Stability against breakup of charges (+2, −1, −1, +1) of masses (10, 2, 2, 1)

Four point charges move in continuous three-dimensional space, with H = Σ pᵢ²/2mᵢ + Σᵢ<ⱼ qᵢqⱼ/rᵢⱼ and ħ = 1. Particles 1 to 4 have charges +2, −1, −1, +1 and masses 10, 2, 2, 1. E is the bottom of the spectrum, at zero total momentum, with identical particles symmetric in space. Labels such as 12 name groups of particles. Is there a bound state, and by how much?

All bounds are rounded outwards (lower ones down, upper ones up). Percentages come from the printed numbers and, except the first trial function's, are rounded down.

By the HVZ theorem the continuum starts at the lowest breakup into two fragments. A trial energy proves binding only against lower bounds on those. A fragment with no attraction counts as 0, and a pair with attraction −g/r and ν = 1/mᵢ + 1/mⱼ has −g²/(2ν). Triples are bounded below by a verified local energy (Barta) or by their pairs. Upper bounds come from Gaussians or from their own breakups. Rounded outwards:
12, 13: g = 2, ν = 0.6, energy [−3.333334, −3.333333]
24, 34: g = 1, ν = 1.5, energy [−0.333334, −0.333333]
123: [−4.825520, −4.816531], at least 44% below its pair 12
124, 134: [−3.338440, −3.333333], not shown to be below its pair 12
234: [−0.354408, −0.352686], at least 5.8% below its pair 24

The breakups, up to symmetry, are:
fragments | their charges | energy
123 + 4 | 0, +1 | [−4.825520, −4.816531]
12 + 34 | +1, 0 | [−3.666668, −3.666666]
124 + 3 | +2, −1 | [−3.338440, −3.333333]
234 + 1 | −1, +2 | [−0.354408, −0.352686]
14 + 23 | +3, −2 | 0
The lowest is 123 + 4.

A first trial function is exp(−Σ aᵢⱼrᵢⱼ²), with a₁₂ = a₁₃ = 2.1, a₂₄ = a₃₄ = 8.5×10⁻⁴ and the rest zero. Its kinetic energy is (3/2)Σaν ≈ (3/2)(2 × 2.1 × 0.6 + 2 × 8.5×10⁻⁴ × 1.5) ≈ 3.78. Each ⟨1/r⟩ is √(8/(πΩ)), where Ω is the pair's resistance in a network of conductances aᵢⱼ: Ω₁₂ = Ω₁₃ = 0.4761, Ω₁₄ = 588.5, Ω₂₃ = 0.9520, Ω₂₄ = Ω₃₄ = 588.5. The potential energy is −4 × 2.313 + 2 × 0.06578 + 1.636 − 2 × 0.06578 ≈ −7.62. The total, about −3.84, is 20% short of −4.825520.

Sums of such Gaussians, symmetrized and with every aᵢⱼ locally optimized as a random search adds terms, under a growing cap on their widths, give in ball arithmetic the upper bounds U. Margins are relative, and rounded down.
Gaussians | U | margin below −4.825520 | below −4.816531 (no proof) | seconds
1 | −4.2594 | −11.8% | −11.6% | 0.07
3 | −4.7503 | −1.56% | −1.38% | 0.3
8 | −4.8098 | −0.326% | −0.140% | 0.7
20 | −4.816012 | −0.198% | −0.0108% | 1.6
60 | −4.816404 | −0.189% | −0.00264% | 3.0
200 | −4.816499 | −0.187% | −6.65×10⁻⁴% | 11

The best U stays 3.2×10⁻⁵ above the fragments' upper bound, with ⟨r₂₄⟩ = 180 in the last trial state. So no binding is found, though these bounds don't exclude it. A separate splitting of H into triples gives E ≥ −4.853, so the binding energy is at most 0.0365.